Zero-energy scattering off a soft barrier

(a) In three dimensions H = −∇² + V (ħ²/2m = 1), with V = 12r⁴ for r < 1 and V = 0 beyond. The regular zero-energy solution with ℓ = 1 has the radial part r(1 − a/r³) outside. Enclose a.
(b) The regular zero-energy solution with ℓ = 2 has the radial part r²(1 − a/r⁵) outside. The rest is as in (a).

Bounds are rounded outwards (lower ones down, upper ones up). Gaps and percentages come from the rounded numbers as printed.

(a) Write that part as rf. Then f + Kf = 1, where K takes each rⁿ in Vf to ((n + 5)/3 − rⁿ⁺²)/((n + 2)(n + 5)). K is positive for the product (f, g) = (1/3)∫Vfg r⁴dr, and a = (1, (1 + K)⁻¹1). The Born terms are mₖ = (1, Kᵏ1).

m₀ = (1, 1) = 4/9. As K ≥ 0, a ≤ 4/9 < 0.4444445.

K1 = 2/3 − 2r⁶/9, so m₁ = (1, K1) = 8/27 − 8/135 = 32/135. Schwinger's a ≥ 2(1, g) − (g, (1 + K)g) with constant g gives a ≥ m₀²/(m₀ + m₁) = (4/9)²/(92/135) = 20/69 > 0.2898550.

m₂ = (K1, K1) = 16/81 − 32/405 + 16/1701 = 1088/8505. The same step on m₀ − a = (1, K(1 + K)⁻¹1) gives a ≤ m₀ − m₁²/(m₁ + m₂) = 4/9 − (32/135)²/(3104/8505) = 1268/4365 < 0.2904926.

K²1 = 10/27 − 4r⁶/27 + 2r¹²/135, so m₃ = (K1, K²1) = 80/729 − 176/3645 + 208/25515 − 16/32805 = 15872/229635. With g spanned by 1 and K1, the matrix of 1 + K is M = [[92/135, 3104/8505], [3104/8505, 6464/32805]], and b = (m₀, m₁) gives a ≥ b·M⁻¹b = 20/69 + (−64/65205)²/(58816/36971235) = 4004/13785 > 0.2904606.

So 0.2904606 ≤ a ≤ 0.2904926, a gap of 0.011% of a itself. Numerically (uncertified) a ≈ 0.29046081. On the same scale the lower bounds 0.2898550 and 0.2904606 miss it by 0.21% and under 0.0001%, and the upper bounds 0.4444445 and 0.2904926 by 53% and 0.011%. The partial sums of the Born series Σ(−1)ᵏmₖ are 0.444, 0.207, 0.335 and 0.266.

(b) Write that part as r²f. Then f + Kf = 1, where K takes each rⁿ in Vf to ((n + 7)/5 − rⁿ⁺²)/((n + 2)(n + 7)). K is positive for the product (f, g) = (1/5)∫Vfg r⁶dr, and a = (1, (1 + K)⁻¹1).

m₀ = (1, 1) = 12/55. As K ≥ 0, a ≤ 12/55 < 0.218182.

K1 = 2/5 − 2r⁶/11, so m₁ = (1, K1) = 24/275 − 24/935 = 288/4675. Schwinger's a ≥ 2(1, g) − (g, (1 + K)g) with constant g gives a ≥ m₀²/(m₀ + m₁) = (12/55)²/(1308/4675) = 204/1199 > 0.170141.

m₂ = (K1, K1) = 48/1375 − 96/4675 + 48/13915 = 105408/5913875. The same step on m₀ − a = (1, K(1 + K)⁻¹1) gives a ≤ m₀ − m₁²/(m₁ + m₂) = 12/55 − (288/4675)²/(469728/5913875) < 0.170402.

So 0.170141 ≤ a ≤ 0.170402, a gap of 0.15% of a itself. Numerically (uncertified) a ≈ 0.1703914. On the same scale the lower bound misses it by 0.15%, and the upper bounds 0.218182 and 0.170402 by 28% and 0.0062%. The partial sums of the Born series Σ(−1)ᵏmₖ are 0.218, 0.157 and 0.174.